Conditions for an energy difference from 2-RDM bounds: 6 electrons in 6 orbitals of germene with its C–Ge bond stretched to 2.80 Å

Germene (CH₄Ge, SMILES C=[GeH2]), with its C–Ge bond stretched from 1.80 to 2.80 Å. Bond lengths in Å: Ge–H5 1.50. We keep 6 electrons in 6 localized RHF/def2-SVP orbitals, and freeze the other 36. Filled in the mean field: 1 = σ(Ge–H5), 2 = sp(C), 3 = sp(Ge). Empty: 4 = p(Ge), 5 = p(C), 6 = σ*(Ge–H5).

H = Σ h_pq E_pq + ½ Σ (pq|rs)(E_pq E_rs − δ_qr E_ps), where E_pq = a_p†a_q + b_p†b_q, and a and b annihilate up and down electrons. Our bounds are for this finite model, defined by these rounded integrals, with h_pq = h_qp, (pq|rs) = (qp|rs) = (rs|pq) and all others zero. Repulsion integrals under 10 were replaced by their mean field. All energies are in millihartree.
h11 = −1983, h22 = −1846, h33 = −1852, h44 = −1596, h55 = −1618, h66 = −1391, h12 = 5, h13 = −143, h15 = 24, h16 = −14, h23 = −95, h24 = −7, h25 = −48, h34 = 73, h35 = 5, h36 = −99, h45 = 6, h46 = 36, h56 = 50
(11|11) = 563, (11|22) = 171, (11|33) = 275, (11|44) = 300, (11|55) = 166, (11|66) = 475, (22|22) = 584, (22|33) = 258, (22|44) = 257, (22|55) = 490, (22|66) = 187, (33|33) = 416, (33|44) = 329, (33|55) = 259, (33|66) = 303, (44|44) = 352, (44|55) = 232, (44|66) = 307, (55|55) = 564, (55|66) = 181, (66|66) = 446
(13|13) = 12, (14|14) = 18, (16|16) = 113, (23|23) = 11, (24|24) = 40, (25|25) = 52, (34|34) = 48, (35|35) = 38, (36|36) = 32, (46|46) = 20
(11|13) = 31, (11|15) = 24, (11|16) = −94, (11|24) = −30, (11|35) = −35, (11|36) = 49, (11|56) = −18, (22|15) = −24, (22|16) = 20, (22|23) = 17, (22|24) = 98, (22|34) = −37, (22|35) = 64, (22|45) = 11, (33|16) = 43, (33|24) = −22, (33|25) = 24, (33|35) = −48, (44|13) = 16, (44|16) = 36, (44|24) = −24, (44|25) = 12, (44|34) = −12, (44|35) = −31, (44|36) = 13, (55|15) = −29, (55|16) = 18, (55|23) = 12, (55|24) = 84, (55|25) = 16, (55|34) = −22, (55|35) = 80, (55|45) = 11, (66|13) = 20, (66|15) = 19, (66|16) = −71, (66|24) = −30, (66|25) = 12, (66|35) = −39, (66|36) = 30, (66|56) = −12
(13|36) = 17, (14|34) = 15, (14|46) = 16, (15|16) = −10, (16|56) = 10, (23|25) = 15, (23|34) = −15, (24|35) = 29, (25|45) = 14, (34|45) = −11, (34|46) = 14

Let Δ be the energy of the lowest doublet with 5 electrons less that of the lowest singlet with 6, which is an ionization energy within these orbitals. The difference of two lower bounds only estimates Δ. A rigorous window takes each lower bound against the other state's upper bound, so its width is the sum of the two gaps. Which conditions narrow it? The variational 2-RDM (two-electron reduced density matrix) lower bound, or bootstrap, is a semidefinite program. Its unknowns are the one- and two-body moments (expectation values), and it minimizes ⟨H⟩ under conditions that the true state meets. The moments that it finds, the minimizer, need not be those of any state. They can be taken real, and averaged over spin rotations. For an open shell, averaging over rotations makes the program smaller but the bound weaker. We start with the sum rules ⟨N⟩ = 6, ⟨E_pq N⟩ = 6⟨E_pq⟩ and ⟨S²⟩ = 0 for the singlet, or ⟨N⟩ = 5, ⟨E_pq N⟩ = 5⟨E_pq⟩ and ⟨S²⟩ = ¾ for the doublet, and with ⟨O†O⟩ ≥ 0 for every O that removes two electrons (the P condition), adds two (Q) or moves one (G). At each step we try further conditions, going on to larger ones, up to a limit, if none gains much. We shortlist them by their results, and from that list keep for both states the cheapest that narrows the window at least two thirds as much as the best. Where a cost differs between the states we give the larger.

For orbital 1, say, α1 = a1†a1, β1 = b1†b1, α1′ = 1 − α1, n1 = E11, m1 = 2 − n1, q1 = n1 − 1, S1 is its spin, and z1, s1 and d1 project on zero, single and double occupation. Numbers are computed in floating point unless they are called proved. Proved bounds are rounded outwards. Unproved energies and gains can be off by 1 in their last digit, as we round them so that they add up. Working uses the printed numbers, an expectation value given without working uses the unrounded moments, and a 0 may be a small number rounded.

The upper bounds come from trial states. Their main configurations are given as the number of electrons in each orbital, with their weights rounded down.
With 6 electrons, the lowest singlet eigenvector is at −7087.366, with 222000 58.3%, 211110 17.9%, 221010 6.8%, 212100 5.8%, 112110 2.4%, 122010 1.1%.
With 5 electrons, the lowest doublet eigenvector is at −6797.998, with 221000 36.9%, 212000 33.1%, 211010 11.0%, 122000 7.7%, 112010 3.4%, 211100 1.4%.
They put Δ at 289.368.

Step 1. P, Q and G leave gaps of 10.662 and 12.017. So the difference of the two lower bounds has an error of −1.355, and the window on Δ has width 22.679.

We look at the singlet. We show a few of the moments, rounded, in units of 10⁻⁴. We mostly pick ones that differ a lot from the trial state's, or that a test below depends on.
moment | meaning | trial state | minimizer
m1m3 | holes in σ(Ge–H5) times holes in sp(Ge) | 98 | 412
m1n4 | holes in σ(Ge–H5) times electrons in p(Ge) | 369 | 762
m1n6 | holes in σ(Ge–H5) times electrons in σ*(Ge–H5) | 385 | 592
m3n6 | holes in sp(Ge) times electrons in σ*(Ge–H5) | 89 | 409
n4n6 | electrons in p(Ge) times electrons in σ*(Ge–H5) | 68 | 378
E42 | an electron from sp(C) to p(Ge) | −3834 | −3881
E61² | a pair from σ(Ge–H5) to σ*(Ge–H5) | −1805 | −2068
Against the trial state, the minimizer changes the terms of H that move no electrons by +12.43. Among the others, it saves most on moving a pair from σ(Ge–H5) to σ*(Ge–H5) (−2.97), then an electron from sp(C) to p(Ge) (−2.71), then an electron from σ(Ge–H5) to σ*(Ge–H5) (−2.17).
With K = n4 + n5 + n6 electrons excited, ⟨K(K − 1)⟩/⟨K⟩ would be 1 for double excitations alone. It is 0.86 in the trial state and 1.14 in the minimizer, whose excitations come in larger bunches.

To find the numbered tests, we scan thousands of simple inequalities at the minimizer, and pick a few that it breaks, favouring short ones with a large estimated gain.

Erdahl's T1 condition is ⟨O†O + OO†⟩ ≥ 0 for any sum O of products of three annihilators. The three-body terms cancel.
(1) This tests the amplitude for moving an electron from σ(Ge–H5) to sp(Ge) with the T1 operators u = a1a4b6, v = a3a4b6 and w = a1b3a4, writing (u,v) for ⟨u†v + vu†⟩.
(u,u) = ⟨α1α4β6 + α1′α4′β6′⟩ = ⟨½ m1 − ¼ m1n4 − ¼ m1n6 + ¼ n4n6 + ⅓ S1·S4 − ⅓ S1·S6 − ⅓ S4·S6⟩ = ½(805) − ¼(762) − ¼(592) + ¼(378) + ⅓(90) − ⅓(0) − ⅓(20) ≈ 182
(v,v) = ⟨α3α4β6 + α3′α4′β6′⟩ = ⟨½ m3 − ¼ m3n4 − ¼ m3n6 + ¼ n4n6 + ⅓ S3·S4 − ⅓ S3·S6 − ⅓ S4·S6⟩ = ½(3175) − ¼(2625) − ¼(409) + ¼(378) + ⅓(390) − ⅓(7) − ⅓(20) = 1044.5
(w,w) = ⟨α1β3α4 + α1′β3′α4′⟩ = ⟨½ n4 + ¼ m1m3 − ¼ m1n4 − ¼ m3n4 − ⅓ S1·S3 + ⅓ S1·S4 − ⅓ S3·S4⟩ = ½(3336) + ¼(412) − ¼(762) − ¼(2625) − ⅓(−11) + ⅓(90) − ⅓(390) ≈ 828
(u,v) = ⟨−a3†a1 + a3†a1α4 + a3†a1β6⟩ = ⟨−½ E31 + ⅙ E31n4 + ⅓ E31n6 − ⅙ E41E34 + ⅙ E61E36⟩ = −½(1176) + ⅙(726) + ⅓(6) − ⅙(−6) + ⅙(−8) ≈ −465
(u,w) = ⟨b6†b3α1′ − b6†b3α4⟩ = ⟨⅓ E63m1 − ⅓ E63n4 − ⅙ E61E13 − ⅙ E43E64⟩ = ⅓(127) − ⅓(−194) − ⅙(117) − ⅙(−194) ≈ 120
(v,w) = ⟨−a3†b6†b3a1⟩ = ⟨⅙ E61m3 − ⅓ E63E31⟩ = ⅙(191) − ⅓(145) = −16.5
For O = 7u + 3v − w, (O,O) = 49(182) + 9(1044.5) + 828 + 42(−465) − 14(120) − 6(−16.5) = −1964.5, which is impossible. The trial state gives 1108. Mixing in 1964.5/3072.5 ≈ 64% of the trial state would repair it, so alone it can close at most that much of the gap.

We look at the doublet. The unit is now 10⁻³.
moment | meaning | trial state | minimizer
n4 | electrons in p(Ge) | 44 | 72
m1n4 | holes in σ(Ge–H5) times electrons in p(Ge) | 16 | 54
E31 | an electron from σ(Ge–H5) to sp(Ge) | 251 | 261
E42 | an electron from sp(C) to p(Ge) | −78 | −101
E42E53 | electrons from sp(C) to p(Ge) and from sp(Ge) to p(C) | −104 | −159
Against the trial state, the minimizer changes the terms of H that move no electrons by +8.67. Among the others, it saves most on moving an electron from sp(C) to p(Ge) (−7.81), then two electrons from sp(C) and sp(Ge) to p(Ge) and p(C) (−3.21), then a pair from sp(Ge) to p(Ge) (−2.75).

(2) This tests the amplitude for moving an electron from σ(Ge–H5) to sp(Ge) with the T1 operators u = a1b4a6, v = a3b4a6 and w = a3b3a6.
(u,u) = ⟨α1β4α6 + α1′β4′α6′⟩ = ⟨½ m1 − ¼ m1n4 − ¼ m1n6 + ¼ n4n6 − ⅓ S1·S4 + ⅓ S1·S6 − ⅓ S4·S6⟩ = ½(176) − ¼(54) − ¼(52) + ¼(11) − ⅓(0) + ⅓(−3) − ⅓(1) ≈ 63
(v,v) = ⟨α3β4α6 + α3′β4′α6′⟩ = ⟨½ − ½ q3 − ¼ n4 − ¼ n6 + ¼ q3n4 + ¼ q3n6 + ¼ n4n6 − ⅓ S3·S4 + ⅓ S3·S6 − ⅓ S4·S6⟩ = 500 − ½(451) − ¼(72) − ¼(29) + ¼(−13) + ¼(0) + ¼(11) − ⅓(−6) + ⅓(−1) − ⅓(1) ≈ 250
(w,w) = ⟨α3β3α6 + α3′β3′α6′⟩ = ⟨½ − ½ q3 − ½ s3 + ½ q3n6⟩ = 500 − ½(451) − ½(519) + ½(0) = 15
(u,v) = ⟨−a3†a1 + a3†a1β4 + a3†a1α6⟩ = ⟨−½ E31 + ⅓ E31n4 + ⅙ E31n6 + ⅙ E41E34 − ⅙ E61E36⟩ = −½(261) + ⅓(3) + ⅙(−2) + ⅙(−6) − ⅙(−5) = −130
(u,w) = ⟨a1†b4†b3a3⟩ = ⟨½ E13E43⟩ = ½(1) = 0.5
(v,w) = ⟨−b4†b3 + b4†b3α3 + b4†b3α6⟩ = ⟨−½ E43m3 + ⅓ E43n6 + ⅙ E63E46⟩ = −½(15) + ⅓(0) + ⅙(−1) ≈ −7.7
For O = 4u + 2v + w, (O,O) = 16(63) + 4(250) + 15 + 16(−130) + 8(0.5) + 4(−7.7) ≈ −84, which is impossible. The trial state gives 67.

T2 is like T1, but for products of a creator followed by two annihilators. Braces limit O to some orbitals. Three sets in braces give the orbitals for each of O's three factors. Doublet or quartet limits O to that spin. We can ask that a few orbitals have a positive reduced density matrix, with only the electron numbers and spins that the other orbitals can complete. Its higher moments are new unknowns, shared with any other condition on those orbitals.
A condition's cost is its number of Lagrange multipliers: one for an equation or inequality, and r(r + 1)/2 for each spin block with r rows, which makes 2034 for P, Q and G. Its gain is the rise in the bound when we add it and solve again.
To search for good orbitals for a type of condition, we estimate the gains of many choices for one state, solve with up to three of the most promising, and list the best for that state. Other candidates may just take the orbitals of a numbered test. In all we solve with 22 conditions, and list 11.
condition | cost | singlet's gain | doublet's gain | error | width
(1) alone | 1 | 0.259 | 0.046 | −1.568 | 22.374
(1) with any coefficients | 6 | 0.260 | 0.222 | −1.393 | 22.197
(2) with any coefficients | 6 | 0.143 | 0.562 | −0.936 | 21.974
quartet T2 on {2,3,4} | 45 | 0.198 | 0.293 | −1.260 | 22.188
density matrix of {1,3,6} | 105 | 1.394 | 1.245 | −1.504 | 20.040
T1 on {4,5}{2,3,5}{2,4,5} | 146 | 1.692 | 1.560 | −1.487 | 19.427
quartet T1 | 210 | 0.748 | 0.987 | −1.116 | 20.944
T1 on {2,3,4,5} | 220 | 2.305 | 1.972 | −1.688 | 18.402
density matrices of {1,3,4}, {1,3,6} and {2,3,4} | 315 | 2.441 | 2.269 | −1.527 | 17.969
T2 on {1,2,3,4}†{4}{1,2,3,4,5} | 802 | 0.349 | 0.584 | −1.120 | 21.746
T1 on {3,4}{1,2,3}{1,3,4,5,6} | 846 | 3.831 | 2.564 | −2.622 | 16.284
We keep T1 on {2,3,4,5}, and the gaps become 8.357 and 10.045. The window is narrower, but the two errors cancel less well than before.

Step 2. The doublet has the larger gap. The unit is now 10⁻⁴.
moment | meaning | trial state | minimizer
n4 | electrons in p(Ge) | 439 | 712
m1n4 | holes in σ(Ge–H5) times electrons in p(Ge) | 157 | 510
S2·S4 | spin correlation of sp(C) and p(Ge) | −154 | −302
E31 | an electron from σ(Ge–H5) to sp(Ge) | 2508 | 2612
E42 | an electron from sp(C) to p(Ge) | −784 | −1038

The negative eigenvalues of the whole T1 matrix, over spin orbitals, add up to −2356 in those units, with most weight on products of the orbitals 146 (10%), 234 (7%), 124 (7%) and 134 (5%). Those of T2 add up to −11087, led by 1†14 (3%), 4†24 (3%), 2†14 (3%) and 3†14 (3%).

(3) This tests the amplitude for moving an electron from σ(Ge–H5) to sp(Ge) with the T1 operators u = a1b4a6, v = a3b4a6 and w = a1b3a4.
(u,u) = ⟨α1β4α6 + α1′β4′α6′⟩ = ⟨½ m1 − ¼ m1n4 − ¼ m1n6 + ¼ n4n6 − ⅓ S1·S4 + ⅓ S1·S6 − ⅓ S4·S6⟩ = 626
(v,v) = ⟨α3β4α6 + α3′β4′α6′⟩ = ⟨½ − ½ q3 − ¼ n4 − ¼ n6 + ¼ q3n4 + ¼ q3n6 + ¼ n4n6 − ⅓ S3·S4 + ⅓ S3·S6 − ⅓ S4·S6⟩ = 2503
(w,w) = ⟨α1β3α4 + α1′β3′α4′⟩ = ⟨¼ m1 + ¼ n4 − ¼ m1q3 − ¼ m1n4 + ¼ q3n4 − ⅓ S1·S3 + ⅓ S1·S4 − ⅓ S3·S4⟩ = 179
(u,v) = ⟨−a3†a1 + a3†a1β4 + a3†a1α6⟩ = ⟨−½ E31 + ⅓ E31n4 + ⅙ E31n6 + ⅙ E41E34 − ⅙ E61E36⟩ = −1294
(u,w) = ⟨a6†b4†b3a4⟩ = ⟨⅙ E63n4 + ⅓ E43E64⟩ = −27
(v,w) = 0
For O = 6u + 3v + w, (O,O) = 36(626) + 9(2503) + 179 + 36(−1294) + 12(−27) + 6(0) = −1666, which is impossible. The trial state gives 1439. So alone it can close at most 1666/3105 ≈ 54% of the gap.

We solve with 13 conditions, and list 7.
condition | cost | singlet's gain | doublet's gain | error | width
(3) alone | 1 | 0.097 | 0.302 | −1.483 | 18.003
(3) with any coefficients | 6 | 0.206 | 0.308 | −1.586 | 17.888
quartet T1 | 210 | 0.575 | 0.329 | −1.934 | 17.498
quartet T2 on {1,3,5,6} | 300 | 0.662 | 0.382 | −1.968 | 17.358
T2 on {1,3}†{1,3}{1,3,4,5,6} | 633 | 0.679 | 0.251 | −2.116 | 17.472
T2 on {1,3,4,5,6}†{1,3}{3,4} | 750 | 0.714 | 0.309 | −2.093 | 17.379
density matrix of {2,3,4,5} | 860 | 1.266 | 4.593 | +1.639 | 12.543
We keep the density matrix of {2,3,4,5}, and the gaps become 7.091 and 5.452.

Step 3. The singlet has the larger gap.
moment | meaning | trial state | minimizer
m3n6 | holes in sp(Ge) times electrons in σ*(Ge–H5) | 89 | 384
n4n6 | electrons in p(Ge) times electrons in σ*(Ge–H5) | 68 | 350
E42 | an electron from sp(C) to p(Ge) | −3834 | −3900
E61² | a pair from σ(Ge–H5) to σ*(Ge–H5) | −1805 | −2026
E41E43 | electrons from σ(Ge–H5) to p(Ge) and from sp(Ge) to p(Ge) | −112 | −787
⟨K(K − 1)⟩/⟨K⟩ is 1.03, against 0.86 in the trial state.

(4) This tests the amplitude for moving two electrons from σ(Ge–H5) and sp(Ge) to p(Ge) with the T1 operators u = a1b3a6, v = a2b2a6 and w = a4b4a6.
(u,u) = ⟨α1β3α6 + α1′β3′α6′⟩ = ⟨½ n6 + ¼ m1m3 − ¼ m1n6 − ¼ m3n6 − ⅓ S1·S3 + ⅓ S1·S6 − ⅓ S3·S6⟩ = 23
(v,v) = ⟨α2β2α6 + α2′β2′α6′⟩ = ⟨½ n6 + z2 − ½ m2n6⟩ = 253
(w,w) = ⟨α4β4α6 + α4′β4′α6′⟩ = ⟨1 − n4 − ½ n6 + d4 + ½ n4n6⟩ = 6782
(u,v) = ⟨a1†b3†b2a2⟩ = ⟨½ E12E32⟩ = −2
(u,w) = ⟨a4†b4†b3a1⟩ = ⟨½ E41E43⟩ = −393
(v,w) = ⟨a4†b4†b2a2⟩ = ⟨½ E42²⟩ = −744
For O = 12u + 3v + w, (O,O) = 144(23) + 9(253) + 6782 + 72(−2) + 24(−393) + 6(−744) = −1669, which is impossible. The trial state gives 4831. So alone it can close at most 1669/6500 ≈ 26% of the gap.

We solve with 13 conditions, and list 6.
condition | cost | singlet's gain | doublet's gain | error | width
(4) alone | 1 | 0.043 | 0.000 | +1.596 | 12.500
quartet T2 on {1,3,6} | 45 | 0.286 | 0.194 | +1.547 | 12.063
quartet T1 | 210 | 0.552 | 0.271 | +1.358 | 11.720
quartet T2 on {1,3,5,6} | 300 | 0.668 | 0.592 | +1.563 | 11.283
T2 on {1,3,6}†{4,6}{1,3,4,6} | 786 | 0.771 | 0.284 | +1.152 | 11.488
density matrix of {1,3,4,6} | 860 | 3.879 | 2.241 | +0.001 | 6.423
We keep the density matrix of {1,3,4,6}, and the gaps become 3.212 and 3.211.

Step 4. The singlet has the larger gap.
moment | meaning | trial state | minimizer
m2n6 | holes in sp(C) times electrons in σ*(Ge–H5) | 88 | 280
n5n6 | electrons in p(C) times electrons in σ*(Ge–H5) | 91 | 259
S1·S5 | spin correlation of σ(Ge–H5) and p(C) | −230 | −306
E42 | an electron from sp(C) to p(Ge) | −3834 | −3912
E53 | an electron from sp(Ge) to p(C) | 3548 | 3585

We solve with 17 conditions, and list 8.
condition | cost | singlet's gain | doublet's gain | error | width
quartet T1 | 210 | 0.240 | 0.304 | +0.065 | 5.879
T1 on {1,2,3,5} | 220 | 0.125 | 0.161 | +0.037 | 6.137
density matrices of {1,3,5}, {2,3,6}, {2,4,6} and {2,5,6} | 420 | 0.049 | 0.221 | +0.173 | 6.153
T1 on {1,5}{1,2,3,4}{1,2,3,5} | 510 | 0.621 | 0.235 | −0.385 | 5.567
T1 on {1,2,5}{1,2,3,4}{2,3,4,5} | 796 | 0.803 | 0.574 | −0.228 | 5.046
T2 on {1,4,5}†{2,4}{1,3,5} | 837 | 0.313 | 0.000 | −0.312 | 6.110
T1 on {1,2,3,4,5} | 875 | 0.863 | 0.583 | −0.279 | 4.977
quartet T2 on {1,2,3,4,5,6}†{1,3,4,5}{2,3,4,5} | 1830 | 1.234 | 0.397 | −0.836 | 4.792
We keep T1 on {1,2,5}{1,2,3,4}{2,3,4,5}, and the gaps become 2.409 and 2.637. The window is narrower, but the two errors cancel less well than before.

Step 5. The doublet has the larger gap.
moment | meaning | trial state | minimizer
m1n5 | holes in σ(Ge–H5) times electrons in p(C) | 503 | 709
S1·S5 | spin correlation of σ(Ge–H5) and p(C) | −247 | −317
S2·S6 | spin correlation of sp(C) and σ*(Ge–H5) | 0 | 29
E31 | an electron from σ(Ge–H5) to sp(Ge) | 2508 | 2567
E51 | an electron from σ(Ge–H5) to p(C) | −1714 | −1782

T2′ extends T2 by letting each of its two squares add its own single annihilators, on any of the same orbitals, to O.
We solve with 21 conditions, and list 11.
condition | cost | singlet's gain | doublet's gain | error | width
quartet T1 | 210 | 0.132 | 0.132 | −0.228 | 4.782
density matrices of {1,2,6}, {2,3,6}, {2,4,6} and {2,5,6} | 420 | 0.048 | 0.099 | −0.177 | 4.899
T1 on {1,3}{1,2,5,6}{2,3,5,6} | 573 | 0.082 | 0.107 | −0.203 | 4.857
density matrix of {1,2,3,6} | 860 | 0.220 | 0.710 | +0.262 | 4.116
quartet T2 on {1,2,3,5,6} | 1275 | 0.107 | 0.363 | +0.028 | 4.576
T1 on {1,4,6}{2,3,4,6}{1,2,3,5,6} | 1901 | 0.696 | 0.433 | −0.491 | 3.917
T2 on {1,2,3,5,6}†{1,6}{1,3,5,6} | 2155 | 0.027 | 0.257 | +0.002 | 4.762
all of T1 | 2695 | 1.054 | 0.906 | −0.376 | 3.086
quartet T2 | 4095 | 0.927 | 0.685 | −0.470 | 3.434
T2′ on {1,2,3,5,6}†{1,2,5}{1,3,6} | 5380 | 0.136 | 0.513 | +0.149 | 4.397
T2 on {1,2,3,4,5,6}†{1,2,3,5,6}{1,2,3,5,6} | 13155 | 0.649 | 0.882 | +0.005 | 3.515
We keep all of T1, and the gaps become 1.355 and 1.731. The window is narrower, but the two errors cancel less well than before.

In one more step we find no promising test that differs much from the earlier ones. We solve with 3 conditions, but the one that we would keep narrows the window by only 14%. We stop without it.

For comparison, P, Q and G would leave 2.387 and 5.299 with all of T1 at a cost of 2695, or 0.657 and 0.554 with all of T2′ at a cost of 30201.

For the member of the multiplet with Sz = S, which S₊ annihilates, instead of the average over rotations, P, Q and G alone would cost 5772 and leave an energy gap of 7.288 for the doublet.

For the conditions that we kept, the Lagrange multipliers write H as a constant plus terms with nonnegative expectation values (a sum-of-squares certificate, too long to print). Rounding them and the trial states, checking in exact arithmetic and rounding the result outwards proves −7088.722 ≤ E(singlet) ≤ −7087.365 and −6799.729 ≤ E(doublet) ≤ −6797.997.
So 287.636 ≤ Δ ≤ 290.725.